The vertical singlet–triplet gap of CH₂CHCHC(CH₂)CH₂, by partitioning

C₆H₈ is the planar all-trans zigzag CH₂–CH–CH–C(CH₂)–CH₂, numbered 1 to 5 in that order, with C6 on C4. Its chain bonds lie in the yz plane at ±30° to +y, with the even atoms towards +z, and all its angles are 120°. It has C1–C2 = 1.37, C2–C3 = 1.42, C3–C4 = 1.46, C4–C5 = 1.41, C4–C6 = 1.42 and C–H = 1.09 Å. Ĥ is the Coulomb Hamiltonian of 6 π electrons (38 more are frozen) in 6 orbitals: π₁² π₂² π₃¹ π₄¹ of Hartree–Fock (ROHF) in cc-pVDZ, and the 2 virtual π combinations closest to the STO-3G space. Its rounded integrals define a finite-basis problem, not the continuum one. Energies are in mEh, with totals counted from E(ROHF) = −231.766 Eh. The spin-averaged Fock levels are π₁ −459 (32% on C4), π₂ −372 (34% on C1), π₃ −104 (62% on C6), π₄ −99 (56% on C3), π₅ 288 and π₆ 409 (34% on C4). Percentages are uncertified weights of orbitals on atoms and, below, of vectors in excitations i → a of the ROHF determinant (only the largest are listed). The active orbitals are then relaxed to minimize the mean energy of the two states below (CASSCF), and keep their names.

Bound G = E(triplet) − E(singlet) between the lowest states of each spin in these orbitals (labels in Cs), from growing sets of perturbatively selected configurations. Bounds are rounded outwards. Widths are taken from the printed bounds; other table entries, intermediate steps and diagnostics use unrounded values.

As an exception, the bounds on G come from the printed bounds on the two energies. The Ritz bound U is rounded up.

Each set starts from the heaviest configuration in its spin's lowest state, as found by an untimed diagonalization. The kept configurations give a Ritz bound U, with residual r. Replacing Ĥ's block among the others by anything smaller gives a lower bound, as a small Schur complement. Two choices are a flat floor q, and a scaled diagonal U + κ(D − U), with D each configuration's mean energy. The best q and κ are found from that whole block, and proved by Cholesky factorizations. For small r, the scaled bound is usually about U − e₂/κ, where e₂ = Σr²/(D − U) is the second-order correction.

The singlet (175 ¹A′ states) starts from ROHF's occupations. Left outside is a state that is 32% π₄ → π₃, too low for a useful κ. With a residual norm of 227.18 and q = −18, the flat bound is 35.73 − √(53.73² + 227.18²) ≈ −197.8.
kept | ms | U | ‖r‖ | q | flat bound | e₂ | κ | scaled bound | state that limits κ
1 | 10 | 89.5 | 227 | −18 | −197.8 | – | – | – | 32% π₄ → π₃
3 | 8 | 52.0 | 211 | −9 | −194.1 | – | – | – | 33% π₄ → π₃
9 | 15 | 16.7 | 191 | 163 | −124.9 | 44.9 | 0.22 | −115.1 | 10% π₁ → π₃
21 | 16 | −13.2 | 157 | 167 | −124.1 | 25.0 | 0.27 | −97.8 | 9.8% π₁ → π₃
43 | 18 | −34.6 | 106 | 199 | −92.8 | 9.81 | 0.30 | −98.0 | 7.9% π₂² → π₃ π₄
79 | 21 | −44.6 | 56.9 | 284 | −72.0 | 2.53 | 0.40 | −57.0 | 12% π₂² → π₃ π₄
With 43 kept, the scaled bound is 50 under the uncertified −47.753, and the flat one 45. Plain U − e₂ is no bound: with 9 kept it gives −28.2, above that −47.753.

The triplet (189 ³A′ states) starts from ROHF's occupations. Its largest second-order terms are 15.6 (π₁ → π₆), 11.1 (π₂ → π₅) and 7.28 (π₂² → π₅²). With a residual norm of 198.00 and q = 49, the flat bound is 25.78 − √(23.22² + 198.00²) ≈ −173.6.
kept | ms | U | ‖r‖ | q | flat bound | e₂ | κ | scaled bound | state that limits κ
1 | 17 | 2.6 | 198 | 49 | −173.6 | 59.8 | 0.12 | −158.0 | 32% π₂ → π₄
4 | 16 | −8.9 | 198 | 76 | −176.3 | 54.2 | 0.19 | −155.5 | 21% π₂ → π₃
17 | 16 | −49.4 | 128 | 76 | −145.3 | 17.8 | 0.25 | −111.5 | 19% π₂ → π₃
23 | 16 | −57.3 | 97.2 | 83 | −119.3 | 10.3 | 0.27 | −96.6 | 20% π₂ → π₃
47 | 20 | −67.2 | 61.0 | 95 | −112.3 | 3.67 | 0.31 | −84.5 | 19% π₂ → π₃
87 | 25 | −71.2 | 24.5 | 213 | −74.0 | 0.516 | 0.46 | −72.6 | 18% π₁ π₂ → π₃ π₅
With 47 kept, the scaled bound is 13 under the uncertified −71.810, and the flat one 40. Plain U − e₂ is no bound: with 1 kept it gives −57.2, above that −71.810. Ignoring the signs outside the kept 47, as Gershgorin's discs do, would cut κ from 0.31 to −0.42.

Row by row, with the better lower bound, G lies in [−247.5, 200.4], [−207.5, 185.2], [−128.2, 65.7], [−83.4, 40.5], [−49.9, 25.6] and [−28.0, −14.2]. The last is [−0.77, −0.38] eV, with a width of 57% of the uncertified |G| = 24.06 mEh. In this space the triplet is lower, as row 6 is the first to show.

Varying C2–C3, with new orbitals and about 45% kept:
C2–C3 | singlet | energy | triplet | energy | G
1.20 Å | ¹A′, 79% ROHF's occupations | [−6.5, −0.8] | ³A′, 84% ROHF's occupations | [−17.8, −15.2] | [−17.0, −8.7]
1.42 Å | ¹A′, 60% ROHF's occupations | [−57.0, −44.6] | ³A′, 85% ROHF's occupations | [−72.6, −71.2] | [−28.0, −14.2]
1.60 Å | ¹A′, 63% ROHF's occupations | [−30.7, −24.0] | ³A′, 87% ROHF's occupations | [−58.77, −57.80] | [−34.77, −27.10]
1.70 Å | ¹A′, 67% ROHF's occupations | [−11.6, −7.0] | ³A′, 88% ROHF's occupations | [−42.33, −41.64] | [−35.33, −30.04]